Concavity in a coupling for hard-core bosons on a graph of seven sites and 16 bonds

The bonds ⟨ij⟩ are 1–2, 1–3, 1–4, 1–5, 1–6, 2–5, 2–6, 2–7, 3–5, 3–6, 3–7, 4–5, 4–6, 4–7, 5–7, 6–7. N bosons, at most one to a site, have H = Σ [V nᵢnⱼ − t(bᵢ†bⱼ + bⱼ†bᵢ)]. Bound the lowest eigenvalue E(V) over the whole range given, and at its midpoint the ground-state mean O of dH/dV, which is Σ nᵢnⱼ.
  (a) N = 5; t = 1 on 1–5, 1–6, 5–7, 6–7 and 2 elsewhere; 1 ≤ V ≤ 7
  (b) N = 5; t = 1; 0 ≤ V ≤ 4
  (c) N = 5; t = 2; −4 ≤ V ≤ 2
  (d) N = 5; t = 2; 0 ≤ V ≤ 6

Bounds are rounded outwards (lower ones down, upper ones up). Percentages come from the rounded numbers as printed.

(a) No off-diagonal element is positive, so by Perron–Frobenius some ground state is nonnegative and has every symmetry. Up to the site permutations (1 5 7 6), (1 7), (2 3) and (2 4), the amplitudes (with their weights) are ψ₁ on 1111100 (4), ψ₂ on 1111001 (2), ψ₃ on 1110110 (12), ψ₄ on 1100111 (3). The weight w counts the configurations that share an amplitude. H is symmetric for the squared norm Σ wψ², and ⟨H⟩ = Σ wψ(Hψ)/Σ wψ². On the amplitudes, H acts as
  (Hψ)₁ = 7Vψ₁ − 2ψ₂ − 12ψ₃
  (Hψ)₂ = −4ψ₁ + 6Vψ₂ − 12ψ₃
  (Hψ)₃ = −4ψ₁ − 2ψ₂ + (−2 + 8V)ψ₃ − 4ψ₄
  (Hψ)₄ = −16ψ₃ + 8Vψ₄

For any positive ψ, the lowest level is a weighted average of the entry-by-entry ratios Hψ/ψ, as the overlap of ψ with that nonnegative ground state shows. So the least ratio is a lower bound (Barta). Barta's bound at the two ends:
  at V = 1, ψ = (47, 57, 41, 47) gives Hψ = (−277, −338, −244, −280) and E ≥ −280/47 ≥ −5.96
  at V = 7, ψ = (21, 47, 13, 11) gives Hψ = (779, 1734, 480, 408) and E ≥ 1734/47 ≥ 36.89
A minimum of linear functions is concave, so in between E lies above the chord through these bounds: E ≥ −13.101 + 7.141V, with its left end kept and its slope rounded down.

The trial state (7, 11, 5, 5) gives
  E ≤ [−2296 − 1936 − 4800 − 1200 + (1372 + 1452 + 2400 + 600)V]/(196 + 242 + 300 + 75) = (−10232 + 5824V)/813,
so 15.463 ≤ E(4) ≤ 16.07. The midpoint's ground state is a trial state at both ends, so E(midpoint ± s) ≤ E(midpoint) ± sO. Thus (36.89 − 16.07)/3 ≤ O ≤ (16.07 + 5.96)/3, or 6.940 ≤ O ≤ 7.344. Numerically (uncertified) E(4) ≈ 16.068 and O ≈ 7.164, so the range is 5.6% of |O|.

(b) Now
  (Hψ)₁ = 7Vψ₁ − 2ψ₂ − 6ψ₃
  (Hψ)₂ = −4ψ₁ + 6Vψ₂ − 6ψ₃
  (Hψ)₃ = −2ψ₁ − ψ₂ + (−2 + 8V)ψ₃ − 2ψ₄
  (Hψ)₄ = −8ψ₃ + 8Vψ₄

Barta's bound at the two ends:
  at V = 0, ψ = (25, 30, 22, 23) gives Hψ = (−192, −232, −170, −176) and E ≥ −116/15 ≥ −7.74
  at V = 4, ψ = (27, 57, 14, 10) gives Hψ = (558, 1176, 289, 208) and E ≥ 392/19 ≥ 20.63
The chord gives E ≥ −7.74 + 7.0925V.

The trial state (9, 14, 6, 5) gives
  E ≤ [−2304 − 2016 − 3888 − 720 + (2268 + 2352 + 3456 + 600)V]/(324 + 392 + 432 + 75) = (−8928 + 8676V)/1223,
so 6.445 ≤ E(2) ≤ 6.89. The ends then give (20.63 − 6.89)/2 ≤ O ≤ (6.89 + 7.74)/2, or 6.870 ≤ O ≤ 7.315. Numerically E(2) ≈ 6.886 and O ≈ 7.095, so the range is 6.3% of |O|.

(c) Now
  (Hψ)₁ = 7Vψ₁ − 4ψ₂ − 12ψ₃
  (Hψ)₂ = −8ψ₁ + 6Vψ₂ − 12ψ₃
  (Hψ)₃ = −4ψ₁ − 2ψ₂ + (−4 + 8V)ψ₃ − 4ψ₄
  (Hψ)₄ = −16ψ₃ + 8Vψ₄

Barta's bound at the two ends:
  at V = −4, ψ = (33, 33, 38, 44) gives Hψ = (−1512, −1512, −1742, −2016) and E ≥ −871/19 ≥ −45.85
  at V = 2, ψ = (39, 53, 30, 29) gives Hψ = (−26, −36, −18, −16) and E ≥ −36/53 ≥ −0.68
The chord gives E ≥ −15.738 + 7.528V, with its left end kept and its slope rounded down.

The trial state (13, 15, 12, 13) gives
  E ≤ [−10608 − 7440 − 26208 − 7488 + (4732 + 2700 + 13824 + 4056)V]/(676 + 450 + 1728 + 507) = (−51744 + 25312V)/3361,
so −23.266 ≤ E(−1) ≤ −22.92. The ends then give (−0.68 + 22.92)/3 ≤ O ≤ (−22.92 + 45.85)/3, or 7.413 ≤ O ≤ 7.644. Numerically E(−1) ≈ −22.930 and O ≈ 7.549, so the range is 3.1% of |O|.

(d) Now
  (Hψ)₁ = 7Vψ₁ − 4ψ₂ − 12ψ₃
  (Hψ)₂ = −8ψ₁ + 6Vψ₂ − 12ψ₃
  (Hψ)₃ = −4ψ₁ − 2ψ₂ + (−4 + 8V)ψ₃ − 4ψ₄
  (Hψ)₄ = −16ψ₃ + 8Vψ₄

Barta's bound at the two ends:
  at V = 0, ψ = (25, 30, 22, 23) gives Hψ = (−384, −464, −340, −352) and E ≥ −232/15 ≥ −15.47
  at V = 6, ψ = (33, 59, 19, 15) gives Hψ = (922, 1632, 526, 416) and E ≥ 1632/59 ≥ 27.66
The chord gives E ≥ −15.47 + 7.188V, with its left end kept and its slope rounded down.

The trial state (10, 14, 7, 6) gives
  E ≤ [−5600 − 4592 − 10080 − 2016 + (2800 + 2352 + 4704 + 864)V]/(400 + 392 + 588 + 108) = (−22288 + 10720V)/1488,
so 6.094 ≤ E(3) ≤ 6.64. The ends then give (27.66 − 6.64)/3 ≤ O ≤ (6.64 + 15.47)/3, or 7.006 ≤ O ≤ 7.370. Numerically E(3) ≈ 6.624 and O ≈ 7.202, so the range is 5.1% of |O|.